Eight impenetrable particles of unequal masses

Point particles of masses 4, 1, 1, 1, 1, 4, 4 and 4 keep that order in a hard box of length 1. H = −Σ(1/mᵢ)∂ᵢ², and ψ vanishes at every contact, so this is a billiard in an 8-simplex. Bound its ground energy E, in units of π².

Bounds are rounded outwards (lower ones down, upper ones up). Percentages come from the printed bounds.

Equal masses m are free fermions with E = 204/m, and adding mass lowers E, so 51 ≤ E ≤ 204.

Let s₀, …, s₈ be the gaps. Their product φ is positive, and its local energy Hφ/φ, whose minimum is a lower bound (Barta), is 1/(2s₀s₁) + 2/(s₁s₂) + 2/(s₂s₃) + 2/(s₃s₄) + 2/(s₄s₅) + 1/(2s₅s₆) + 1/(2s₆s₇) + 1/(2s₇s₈). Apply AM–GM with the weights (5, 8, 7, 7, 8, 4, 4, 6)/49. The resulting monomial is least at s = (5, 13, 15, 14, 15, 12, 8, 10, 6)/98, so π²E ≥ 8×49³/(5⁵·6⁶·7¹⁴·8²⁴·10¹⁰·12¹²·13¹³·14¹⁴·15³⁰·16⁸·20⁵·24⁶)^(1/49), or E ≥ 65.94.

Dropping the kinetic energy of every (k + 1)-th particle turns it into a wall that may stand anywhere. A block between walls costs e/length², and by Hölder the blocks together cost at least (Σ∛e)³. Unequal blocks are triangles and tetrahedra, certified by finite elements. Their e and all cube roots are rounded down.

k | frozen particles | blocks' masses and e | cost
1 | 1, 3, 5, 7 | (1) 1; (1) 1; (4) 1/4; (4) 1/4 | (1 + 1 + 0.629 + 0.629)³ ≥ 34.58
1 | 2, 4, 6, 8 | (4) 1/4; (1) 1; (1) 1; (4) 1/4 | (0.629 + 1 + 1 + 0.629)³ ≥ 34.58
2 | 1, 4, 7 | (1, 1) 5; (1, 4) 2.812; (4) 1/4 | (1.709 + 1.411 + 0.629)³ ≥ 52.69
2 | 2, 5, 8 | (4) 1/4; (1, 1) 5; (4, 4) 5/4 | (0.629 + 1.709 + 1.077)³ ≥ 39.82
2 | 3, 6 | (4, 1) 2.812; (1, 1) 5; (4, 4) 5/4 | (1.411 + 1.709 + 1.077)³ ≥ 73.92
3 | 1, 5 | (1, 1, 1) 14; (4, 4, 4) 7/2 | (2.410 + 1.518)³ ≥ 60.60
3 | 2, 6 | (4) 1/4; (1, 1, 1) 14; (4, 4) 5/4 | (0.629 + 2.410 + 1.077)³ ≥ 69.73
3 | 3, 7 | (4, 1) 2.812; (1, 1, 4) 9.474; (4) 1/4 | (1.411 + 2.115 + 0.629)³ ≥ 71.73
3 | 4, 8 | (4, 1, 1) 9.474; (1, 4, 4) 6.327 | (2.115 + 1.849)³ ≥ 62.28

Each particle moves in k of its k + 1 rows, so E ≥ 34.58 + 34.58 ≥ 69.16, E ≥ (52.69 + 39.82 + 73.92)/2 ≥ 83.21 and E ≥ (60.60 + 69.73 + 71.73 + 62.28)/3 ≥ 88.11. From above, try Πsᵃ, with a power a for each gap.

gap | adjacent Σ1/m | a | Σ(1/m)/(2a − 1) | mean s
s₀ | 1/4 | 1 | 1/4 | 3/34.5 = 0.087
s₁ | 1/4 + 1 = 5/4 | 3/2 | 5/8 | 4/34.5 = 0.116
s₂ | 1 + 1 = 2 | 7/4 | 4/5 | 4.5/34.5 = 0.130
s₃ | 1 + 1 = 2 | 7/4 | 4/5 | 4.5/34.5 = 0.130
s₄ | 1 + 1 = 2 | 7/4 | 4/5 | 4.5/34.5 = 0.130
s₅ | 1 + 1/4 = 5/4 | 3/2 | 5/8 | 4/34.5 = 0.116
s₆ | 1/4 + 1/4 = 1/2 | 5/4 | 1/3 | 3.5/34.5 = 0.101
s₇ | 1/4 + 1/4 = 1/2 | 5/4 | 1/3 | 3.5/34.5 = 0.101
s₈ | 1/4 | 1 | 1/4 | 3/34.5 = 0.087

With Σ(2a + 1) = 34.5 and the fourth column's sum, Dirichlet's integral gives π²E ≤ 33.5×32.5×(289/60)/4. A polynomial factor improves on it:

degree | terms | E ≤ | excess over 88.11 | time
0 | 1 | 132.9 | 51% | 6 ms
1 | 9 | 127.1 | 44% | 7 ms
2 | 45 | 120.8 | 37% | 10 ms
3 | 165 | 116.4 | 32% | 80 ms

So 88.11 ≤ E ≤ 116.4, where the lower bound is that of k = 3. The last trial state has the mean gaps (0.075, 0.121, 0.142, 0.142, 0.142, 0.121, 0.091, 0.091, 0.075).